LiHe₃⁸⁺ as an irregular cluster: a lower bound from the local energy, built term by term

An electron moves around these fixed nuclei, with positions (x, y, z) in bohr:
  1: charge 3 at (−0.24, 0.17, 0.06)
  2: charge 2 at (−0.07, −0.54, −0.04)
  3: charge 2 at (0.21, 0.07, −0.2)
  4: charge 2 at (0.66, −0.1, 0.05)
E is the ground-state energy. In atomic units, without the constant repulsion between the nuclei, H = −∇²/2 + V, where V is the sum over the nuclei of −(charge)/(distance from the nucleus). Write Δ for ∇².
A variational calculation with many Gaussians gives E ≈ −14.26 (computed). The task is to prove a lower bound without a basis set.

Terms that are alike share a coefficient, and are written as sums:
  Σ is over all the nuclei
  Σ_A is over nucleus 1
  Σ_B is over nucleus 2
  Σ_C is over nucleus 3
  Σ_D is over nucleus 4
  Σ_K is over the pair (1, 3), 0.53 apart
  Σ_L is over the pair (3, 4), 0.54 apart
  Σ_M is over the pair (2, 3), 0.69 apart
  Σ_N is over the pair (1, 2), 0.74 apart
  Σ_O is over the pair (2, 4), 0.86 apart
  Σ_T is over the triple (1, 2, 3)
Inside a sum, a, b and d are the electron's distances from the first, second and third nucleus. So |∇a| = 1 and Δa = 2/a, and c = ∇a·∇b is the cosine of the angle between the directions to the two nuclei. Also r² = x² + y² + z².

The local energy of φ = exp(−S) is
  W = Hφ/φ = V + ΔS/2 − |∇S|²/2.
For any state ψ, integration by parts gives ⟨ψ|H − W|ψ⟩ = ∫|∇ψ − ψ∇φ/φ|²/2 ≥ 0, so E ≥ inf W (Barta's inequality). Here S must be finite inside the region. It may have cusps, but no kink across a surface, which would add a delta function to W. W is concave in the coefficients of S, so optimizing them is a convex problem with one constraint for each configuration, and only a few constraints are active. Adding a multiple of f to S changes W at the rate Δf/2 − ∇S·∇f. It can raise the best bound by at most its coefficient times the sum of these rates, weighted by the active constraints' Lagrange multipliers. Limits are for ε → 0⁺. Where W diverges, the constraint is that its leading coefficient is not negative, and the rates are those of that coefficient. The rates use the printed coefficients. Multipliers and optimized values are only computed. The multipliers add up to 1, apart from those where W diverges, and negligible ones are left out. “Proved” means that W ≥ the bound was verified for all configurations by interval arithmetic on boxes, with 1/r as a coordinate far away, and with each pole bounded through its coefficient. Proved bounds are rounded down, and the gaps and their percentages come from the bounds and E as printed.

Start with S = α Σ_A(a) + β Σ_B(a) + γ Σ_C(a) + δ Σ_D(a), a product of orbitals on all the nuclei. W's poles at the nuclei must not be negative, so α ≥ 3, β ≥ 2, γ ≥ 2 and δ ≥ 2. But far away all the ∇a are parallel, so |∇S|² tends to at least 81, and the best bound is only −81/2. S needs each cusp only near its own nucleus.

Each new term comes from a scan of simple ones, with additive constants sized from the variational calculation. Every candidate in turn is added, with all the coefficients roughly optimized, and one is picked by how close its bound comes to the computed E, with a penalty for a long formula. The other candidates shown are sampled afterwards, favouring those that gain, but leaving out any that beat it or nearly tie. Pairs of the candidates shown are tried too, though some may be skipped. A pair is kept only if it looks clearly better than those tried that include the term picked and have no tiny coefficient. The search also tries dropping a term that it added earlier, or changing any additive constant in it. These tries are reported only when they are adopted.

Round 1. About 440 candidates are tried for a term ηf, including these:
  f = Σ_M(b/(0.5 + a)), Δf = Σ_M(2/(b(0.5 + a)) − 2b/(a(0.5 + a)²) − 2c/(0.5 + a)² + 2b/(0.5 + a)³).
  f = ln(Σ(1/(1 + a))), for which, with m for the sum, ∇m = Σ((−1/(1 + a)²)∇a), Δm = Σ(2/(1 + a)³ − 2/(a(1 + a)²)) and Δf = Δm/m − |∇m|²/m².
  f = ln(2 Σ_A(exp(−2.5a)) + Σ_B(exp(−2.5a)) + Σ_C(exp(−2.5a)) + Σ_D(exp(−2.5a))).
  f = Σ_L(1/(a² + b²)), Δf = Σ_L(−12/(a² + b²)² + 8a²/(a² + b²)³ + 8b²/(a² + b²)³ + 16abc/(a² + b²)³).
  f = Σ_T(abd/(a + b + d)³).
With all the coefficients optimized again:
  f | best η | bound
  Σ_M(b/(0.5 + a)) | −1.9 | −27.8
  ln(Σ(1/(1 + a))) | −8.6 | −16.7
  ln(2 Σ_A(exp(−2.5a)) + Σ_B(exp(−2.5a)) + Σ_C(exp(−2.5a)) + Σ_D(exp(−2.5a))) | −1.4 | −14.9
  Σ_L(1/(a² + b²)) | no gain (meaning under about 1% of what is left to gain)
  Σ_T(abd/(a + b + d)³) | 16 | −20.7
Keep ln(2 Σ_A(exp(−2.5a)) + Σ_B(exp(−2.5a)) + Σ_C(exp(−2.5a)) + Σ_D(exp(−2.5a))), so that S = α Σ_A(a) + β Σ_B(a) + γ Σ_C(a) + δ Σ_D(a) + η ln(2 Σ_A(exp(−2.5a)) + Σ_B(exp(−2.5a)) + Σ_C(exp(−2.5a)) + Σ_D(exp(−2.5a))).
With η = −1.4, δ = 0.16, γ = 0.45, β = 0.2 and α = 0.33, E ≥ −14.93 is proved, which leaves a gap of 0.67 to the computed E.
At the optimum, the active constraints are:
  (1) (0.21, −0.02, −0.42), 0.24 from nucleus 3: multiplier 0.47
  (2) (0.15, −0.09, 0.14), 0.38 from nucleus 3: multiplier 0.35
  (3) (−0.354, 0.22, 0.112), 0.13 from nucleus 1: multiplier 0.18

Round 2. About 410 candidates are tried for a term ζf, including these:
  f = Σ_C(ln(0.5 + a²)), Δf = Σ_C(6/(0.5 + a²) − 4a²/(0.5 + a²)²).
  f = Σ_T(ln(a² + b² + d²)).
  f = ln(Σ_A(exp(−3a)) + 0.2 Σ_B(exp(−3a)) + Σ_C(exp(−3a)) + Σ_D(exp(−3a))).
  f = Σ_O((a − b)²/(a + b)²), Δf = Σ_O(4(a − b)/(a(a + b)²) − 4(a − b)/(b(a + b)²) + 4(1 − c)/(a + b)² − 4(a − b)²/(a(a + b)³) − 4(a − b)²/(b(a + b)³) + 12(1 + c)(a − b)²/(a + b)⁴).
  f = Σ_K((a − b)²), Δf = Σ_K(12 − 4a/b − 4b/a − 4c).
  f = Σ_N(ab/(1 + a + b)), Δf = Σ_N(2a/(b(1 + a + b)) + 2b/(a(1 + a + b)) + 2c/(1 + a + b) − 2a(2 + c)/(1 + a + b)² − 2b(2 + c)/(1 + a + b)² + 4ab(1 + c)/(1 + a + b)³).
  f = Σ_K(b/(1 + a)), Δf = Σ_K(2/(b(1 + a)) − 2b/(a(1 + a)²) − 2c/(1 + a)² + 2b/(1 + a)³).
With all the coefficients optimized again:
  f | rates at (1), (2), (3) | weighted sum | best ζ | bound
  Σ_C(ln(0.5 + a²)) | 2.0, 1.7, −4.0 | 0.82 | 0.14 | −14.83
  Σ_T(ln(a² + b² + d²)) | −2.9, 6.0, −6.3 | −0.40 | no gain
  ln(Σ_A(exp(−3a)) + 0.2 Σ_B(exp(−3a)) + Σ_C(exp(−3a)) + Σ_D(exp(−3a))) | 0.93, −0.42, −4.8 | −0.57 | −0.36 | −14.79
  Σ_O((a − b)²/(a + b)²) | 0.88, 2.4, 0.19 | 1.3 | 0.065 | −14.83
  Σ_K((a − b)²) | −1.6, 1.5, −6.1 | −1.3 | −0.14 | −14.75
  Σ_N(ab/(1 + a + b)) | −0.489, 0.218, 1.05 | 0.035 | no gain
  Σ_K(b/(1 + a)) | 0.33, 0.37, −4.4 | −0.51 | −0.61 | −14.64
Keep Σ_K(b/(1 + a)), so that S = α Σ_A(a) + β Σ_B(a) + γ Σ_C(a) + δ Σ_D(a) + η ln(2 Σ_A(exp(−2.5a)) + Σ_B(exp(−2.5a)) + Σ_C(exp(−2.5a)) + Σ_D(exp(−2.5a))) + ζ Σ_K(b/(1 + a)).
With ζ = −0.6, η = −1.2, δ = 0.2, γ = 0.98, β = 0.22 and α = 0.44, E ≥ −14.65 is proved, which leaves a gap of 0.39.
At the optimum, the active constraints are:
  (1) (0.14, −0.047, 0.066), 0.30 from nucleus 3: multiplier 0.44
  (2) (−0.45, 0.26, 0.12), 0.24 from nucleus 1: multiplier 0.25
  (3) (0.23, 0.26, −0.21), 0.19 from nucleus 3: multiplier 0.17
  (4) (−0.11, −0.71, −0.01), 0.18 from nucleus 2: multiplier 0.14

Round 3. About 400 candidates are tried for a term κf, including these:
  f = Σ_T(abd/(a + b + d)³).
  f = Σ_O(1/(a + b)), Δf = Σ_O(−2/(a(a + b)²) − 2/(b(a + b)²) + 4(1 + c)/(a + b)³).
  f = Σ_M((a − b)⁴), Δf = Σ_M(8(a − b)³/a − 8(a − b)³/b + 24(1 − c)(a − b)²).
  f = z/(0.2 + r²), Δf = 8r²z/(0.2 + r²)³ − 10z/(0.2 + r²)².
  f = z/(0.5 + r²), Δf = 8r²z/(0.5 + r²)³ − 10z/(0.5 + r²)².
  f = ln(Σ_A(exp(−4a)) + Σ_B(exp(−4a)) + 10 Σ_C(exp(−4a)) + Σ_D(exp(−4a))).
  f = Σ_K((a − b)²).
With all the coefficients optimized again:
  f | rates at (1), (2), (3), (4) | weighted sum | best κ | bound
  Σ_T(abd/(a + b + d)³) | −0.21, −0.092, 0.0048, −0.016 | −0.12 | −0.65 | −14.58
  Σ_O(1/(a + b)) | −2.86, 1.77, 1.69, 3.13 | −0.090 | no gain
  Σ_M((a − b)⁴) | 0.93, 0.089, −5.2, −5.6 | −1.2 | −0.0087 | −14.63
  z/(0.2 + r²) | −12, −1.4, 4.3, −0.70 | −5.0 | −0.0089 | −14.61
  z/(0.5 + r²) | −3.8, −1.3, 2.5, −0.47 | −1.6 | −0.026 | −14.61
  ln(Σ_A(exp(−4a)) + Σ_B(exp(−4a)) + 10 Σ_C(exp(−4a)) + Σ_D(exp(−4a))) | −6.0, 7.7, −7.8, 2.7 | −1.7 | −0.083 | −14.55
  Σ_K((a − b)²) | 1.8, −2.9, −0.31, 0.38 | 0.068 | no gain
Keep ln(Σ_A(exp(−4a)) + Σ_B(exp(−4a)) + 10 Σ_C(exp(−4a)) + Σ_D(exp(−4a))), so that S = α Σ_A(a) + β Σ_B(a) + γ Σ_C(a) + δ Σ_D(a) + η ln(2 Σ_A(exp(−2.5a)) + Σ_B(exp(−2.5a)) + Σ_C(exp(−2.5a)) + Σ_D(exp(−2.5a))) + ζ Σ_K(b/(1 + a)) + κ ln(Σ_A(exp(−4a)) + Σ_B(exp(−4a)) + 10 Σ_C(exp(−4a)) + Σ_D(exp(−4a))).
With κ = −0.08, ζ = −0.75, η = −1.1, δ = 0.22, γ = 0.88, β = 0.24 and α = 0.52, E ≥ −14.56 is proved, which leaves a gap of 0.30.
At the optimum, the active constraints are:
  (1) (0.13, −0.13, 0.12), 0.39 from nucleus 3: multiplier 0.4
  (2) (−0.255, 0.309, −0.097), 0.21 from nucleus 1: multiplier 0.32
  (3) (−0.07, −0.76, −0.04), 0.22 from nucleus 2: multiplier 0.16
  (4) (0.26, 0.19, −0.31), 0.17 from nucleus 3: multiplier 0.12

Round 4. About 390 candidates are tried for a term νf, including these:
  f = ln(Σ(1/(0.2 + a))), for which, with m for the sum, ∇m = Σ((−1/(0.2 + a)²)∇a), Δm = Σ(2/(0.2 + a)³ − 2/(a(0.2 + a)²)) and Δf = Δm/m − |∇m|²/m².
  f = ln(Σ(1/(1 + a))).
  f = Σ_M(1/(0.2 + ab)), Δf = Σ_M(−2a/(b(0.2 + ab)²) − 2b/(a(0.2 + ab)²) − 2c/(0.2 + ab)² + 2a²/(0.2 + ab)³ + 2b²/(0.2 + ab)³ + 4abc/(0.2 + ab)³).
  f = x²y²/(0.05 + r²)², Δf = 2x²/(0.05 + r²)² + 2y²/(0.05 + r²)² − 44x²y²/(0.05 + r²)³ + 24r²x²y²/(0.05 + r²)⁴.
With all the coefficients optimized again:
  f | rates at (1), (2), (3), (4) | weighted sum | best ν | bound
  ln(Σ(1/(0.2 + a))) | 0.018, 1.6, 3.2, 0.64 | 1.1 | 0.047 | −14.504
  ln(Σ(1/(1 + a))) | −0.54, 0.43, 1.2, 0.13 | 0.13 | 0.78 | −14.483
  Σ_M(1/(0.2 + ab)) | −1.5, 7.2, 18, 4.3 | 5.1 | 0.0054 | −14.527
  x²y²/(0.05 + r²)² | −1.7, −4.6, 1.3, −0.60 | −2.0 | −0.012 | −14.535
Keep ln(Σ(1/(1 + a))), so that S = α Σ_A(a) + β Σ_B(a) + γ Σ_C(a) + δ Σ_D(a) + η ln(2 Σ_A(exp(−2.5a)) + Σ_B(exp(−2.5a)) + Σ_C(exp(−2.5a)) + Σ_D(exp(−2.5a))) + ζ Σ_K(b/(1 + a)) + κ ln(Σ_A(exp(−4a)) + Σ_B(exp(−4a)) + 10 Σ_C(exp(−4a)) + Σ_D(exp(−4a))) + ν ln(Σ(1/(1 + a))).
With ν = 0.8, κ = −0.08, ζ = −0.66, η = −1.17, δ = 0.3, γ = 0.934, β = 0.316 and α = 0.58, E ≥ −14.49 is proved, which leaves a gap of 0.23.

Round 5. About 380 candidates are tried for a term τf, including these:
  f = ln(Σ_A(exp(−4a)) + Σ_B(exp(−4a)) + 0.2 Σ_C(exp(−4a)) + Σ_D(exp(−4a))).
  f = x/√(0.05 + r²), Δf = 3r²x/((0.05 + r²)²√(0.05 + r²)) − 5x/((0.05 + r²)√(0.05 + r²)).
  f = ln(Σ_A(exp(−4a)) + Σ_B(exp(−4a)) + 2 Σ_C(exp(−4a)) + Σ_D(exp(−4a))).
  f = Σ_O(ln(a² + b²)), Δf = Σ_O(12/(a² + b²) − 4a²/(a² + b²)² − 4b²/(a² + b²)² − 8abc/(a² + b²)²).
  f = Σ_N((a − b)³), Δf = Σ_N(−6a²/b + 30a + 6b²/a − 30b − 12ac + 12bc).
  f = Σ_L((a − b)²/(a + b)²), Δf = Σ_L(4(a − b)/(a(a + b)²) − 4(a − b)/(b(a + b)²) + 4(1 − c)/(a + b)² − 4(a − b)²/(a(a + b)³) − 4(a − b)²/(b(a + b)³) + 12(1 + c)(a − b)²/(a + b)⁴).
  f = Σ_K(1/(a + b)), Δf = Σ_K(−2/(a(a + b)²) − 2/(b(a + b)²) + 4(1 + c)/(a + b)³).
With all the coefficients optimized again:
  f | best τ | bound
  ln(Σ_A(exp(−4a)) + Σ_B(exp(−4a)) + 0.2 Σ_C(exp(−4a)) + Σ_D(exp(−4a))) | 0.092 | −14.448
  x/√(0.05 + r²) | −0.0067 | −14.474
  ln(Σ_A(exp(−4a)) + Σ_B(exp(−4a)) + 2 Σ_C(exp(−4a)) + Σ_D(exp(−4a))) | no gain
  Σ_O(ln(a² + b²)) | 0.017 | −14.457
  Σ_N((a − b)³) | 0.021 | −14.471
  Σ_L((a − b)²/(a + b)²) | no gain
  Σ_K(1/(a + b)) | 0.0070 | −14.476
Keep ln(Σ_A(exp(−4a)) + Σ_B(exp(−4a)) + 0.2 Σ_C(exp(−4a)) + Σ_D(exp(−4a))), so that S = α Σ_A(a) + β Σ_B(a) + γ Σ_C(a) + δ Σ_D(a) + η ln(2 Σ_A(exp(−2.5a)) + Σ_B(exp(−2.5a)) + Σ_C(exp(−2.5a)) + Σ_D(exp(−2.5a))) + ζ Σ_K(b/(1 + a)) + κ ln(Σ_A(exp(−4a)) + Σ_B(exp(−4a)) + 10 Σ_C(exp(−4a)) + Σ_D(exp(−4a))) + ν ln(Σ(1/(1 + a))) + τ ln(Σ_A(exp(−4a)) + Σ_B(exp(−4a)) + 0.2 Σ_C(exp(−4a)) + Σ_D(exp(−4a))).
With τ = 0.09, ν = 0.84, κ = −0.05, ζ = −0.56, η = −1.44, δ = 0.28, γ = 0.823, β = 0.315 and α = 0.51, E ≥ −14.456 is proved, which leaves a gap of 0.20.

In all, S = 0.51 Σ_A(a) + 0.315 Σ_B(a) + 0.823 Σ_C(a) + 0.28 Σ_D(a) − 1.44 ln(2 Σ_A(exp(−2.5a)) + Σ_B(exp(−2.5a)) + Σ_C(exp(−2.5a)) + Σ_D(exp(−2.5a))) − 0.56 Σ_K(b/(1 + a)) − 0.05 ln(Σ_A(exp(−4a)) + Σ_B(exp(−4a)) + 10 Σ_C(exp(−4a)) + Σ_D(exp(−4a))) + 0.84 ln(Σ(1/(1 + a))) + 0.09 ln(Σ_A(exp(−4a)) + Σ_B(exp(−4a)) + 0.2 Σ_C(exp(−4a)) + Σ_D(exp(−4a)))
gives E ≥ −14.456. The gap is 1.4% of the binding energy, −E.